Bounds on the charge gap of 1,3,5-triphenylbenzene in the Pariser–Parr–Pople model

The molecule is C₂₄H₁₈, with the SMILES c1ccc(-c2cc(-c3ccccc3)cc(-c3ccccc3)c2)cc1. Its 24 carbons, numbered in that order, have one π orbital each, and the 27 bonds are 1–2–…–13, 14–15–…–21, 23–24, 1–24, 4–23, 5–22, 7–14, 8–13, 15–22 and 16–21. The Hamiltonian is H = −t Σ hᵢⱼ + U Σ nᵢ↑nᵢ↓ + Σ Vᵢⱼ(nᵢ − 1)(nⱼ − 1), where hᵢⱼ = Σσ (c†ᵢσ cⱼσ + h.c.) hops along a bond. Here t = 2.4 eV and U = 11.26 eV. The geometry is idealized as flat, with bonds of 1.4 Å, regular rings and radial bonds from the rings; 3–4–5–6, 6–7–8–13 and 14–15–16–21 are trans. The last sum has each pair of atoms once. At r Å apart, Vᵢⱼ is Ohno's form U/√(1 + (Ur/14.4)²) rounded to 0.01 eV, which at the shortest distances gives 7.59 eV at 1.40 Å, 5.25 eV at 2.425 Å and 4.68 eV at 2.80 Å.

E(N) is the lowest energy of this finite lattice model with N π electrons and any spin. We bound Δ = E(25) + E(23) − 2E(24), the model's ionization energy less its electron affinity.

Bounds are rounded outwards (lower ones down, upper ones up). Differences and percentages come from the printed numbers.

The Hückel levels are ±5.808, ±5.126 (twice), ±4.374, ±3.394 (twice), ±2.400 (three times), ±2.177 and ±1.589 (twice) eV, so 24 free electrons close a shell below a gap of 3.178 eV. The graph is bipartite, so particle–hole symmetry gives E(25) = E(23) + 11.26 eV.

energy | N = 23 | N = 24 | N = 25 | second difference
free electrons | −77.965 | −79.554 | −77.965 | 3.178
best determinant found (upper bounds) | −56.629 | −55.070 | −45.369 | 8.142
matrix-product state (upper bounds) | −59.750 | −58.299 | −48.490 | 8.358

To prove Δ > 0, lower bounds on E(23) and E(25) must add up to more than 2×(−58.299) = −116.598 eV. For each N we minimize ⟨H⟩ over moments for which ⟨A†B⟩ is a positive semidefinite matrix and ⟨A†(Σnᵢ − N)⟩ = 0, averaging over the six permutations of the atoms that preserve H, and verify the dual solution in interval arithmetic. For N = 23 and 25 every multiplet has a member with total Sᶻ = ½, so that is fixed too. Rung 0 draws A and B from 1, cᵢσ, nᵢ, nᵢ↑nᵢ↓, cᵢ↑cᵢ↓ and the spins Sᵢ, and each later rung adds a family, all together with adjoints, spin-rotated images and i ↔ j.

rung | added | most moments | seconds | E(23) ≥ | E(24) ≥ | E(25) ≥ | Δ ≥ | Δ ≤
0 | – | 690 | 2.6 | −80.809 | −79.554 | −69.549 | −33.760 | 50.868
1 | nᵢ↓cᵢ↑ on the 24 atoms | 994 | 3.8 | −72.751 | −70.152 | −61.491 | −17.644 | 32.064
2 | c†ᵢσ cⱼσ′ and cᵢσ cⱼσ′ on the 27 bonds | 3040 | 95 | −64.569 | −61.783 | −53.309 | −1.280 | 15.326
3 | Sᶻᵢcⱼ↑ + S⁻ᵢcⱼ↓ on the 27 bonds | 4286 | 141 | −63.792 | −61.101 | −52.532 | 0.274 | 13.962

Rung 3 is the first to prove Δ > 0. By the last, 24 electrons are favoured over both 23 and 25 for every chemical potential between −58.299 + 63.792 = 5.493 and −52.532 + 58.299 = 5.767 eV. The last brackets on the three energies are 4.042, 2.802 and 4.042 eV wide, which makes that on Δ 13.688 eV wide, or 164% of the trial states' |Δ|.

Rung 1 gives these bounds when it is told less about the sector.

rung 1 with | E(23) ≥ | E(24) ≥ | E(25) ≥ | Δ ≥ | Δ ≤
no condition on Sᶻ | −73.123 | −70.152 | −61.863 | −18.388 | 32.064
only ⟨Σnᵢ⟩ = N | −73.123 | −70.152 | −61.863 | −18.388 | 32.064

These are some of the last rung's uncertified moments, with the symmetry-averaged trial states' in brackets.

moment | N = 23 | N = 24 | N = 25
⟨n₁⟩ | 0.922 (0.917) | 1.000 (1.000) | 1.078 (1.083)
⟨n₂⟩ | 0.956 (0.975) | 1.000 (1.000) | 1.044 (1.025)
⟨n₃⟩ | 0.960 (0.963) | 1.000 (1.000) | 1.040 (1.037)
⟨n₄⟩ | 0.993 (1.028) | 1.000 (1.000) | 1.007 (0.973)
⟨n₅⟩ | 0.974 (0.926) | 1.000 (1.000) | 1.026 (1.074)
⟨n₆⟩ | 0.946 (0.919) | 1.000 (1.000) | 1.054 (1.081)
Σ⟨nᵢ↑nᵢ↓⟩ | 4.305 (4.445) | 4.913 (4.881) | 5.305 (5.445)

For the plain Hubbard model on the same graph, in units of t, rung 2 gives:

model | E(23) | E(24) | E(25) | Δ ≥ | trial Δ | Δ ≤
Hubbard, U = 1t | [−27.830, −27.282] | [−27.789, −27.490] | [−26.830, −26.304] | 0.320 | 1.394 | 1.992
Hubbard, U = 2t | [−24.235, −22.966] | [−23.595, −22.663] | [−22.235, −20.967] | −1.144 | 1.393 | 3.257
Hubbard, U = 4t | [−19.210, −16.564] | [−17.739, −15.496] | [−15.210, −12.559] | −3.428 | 1.869 | 6.355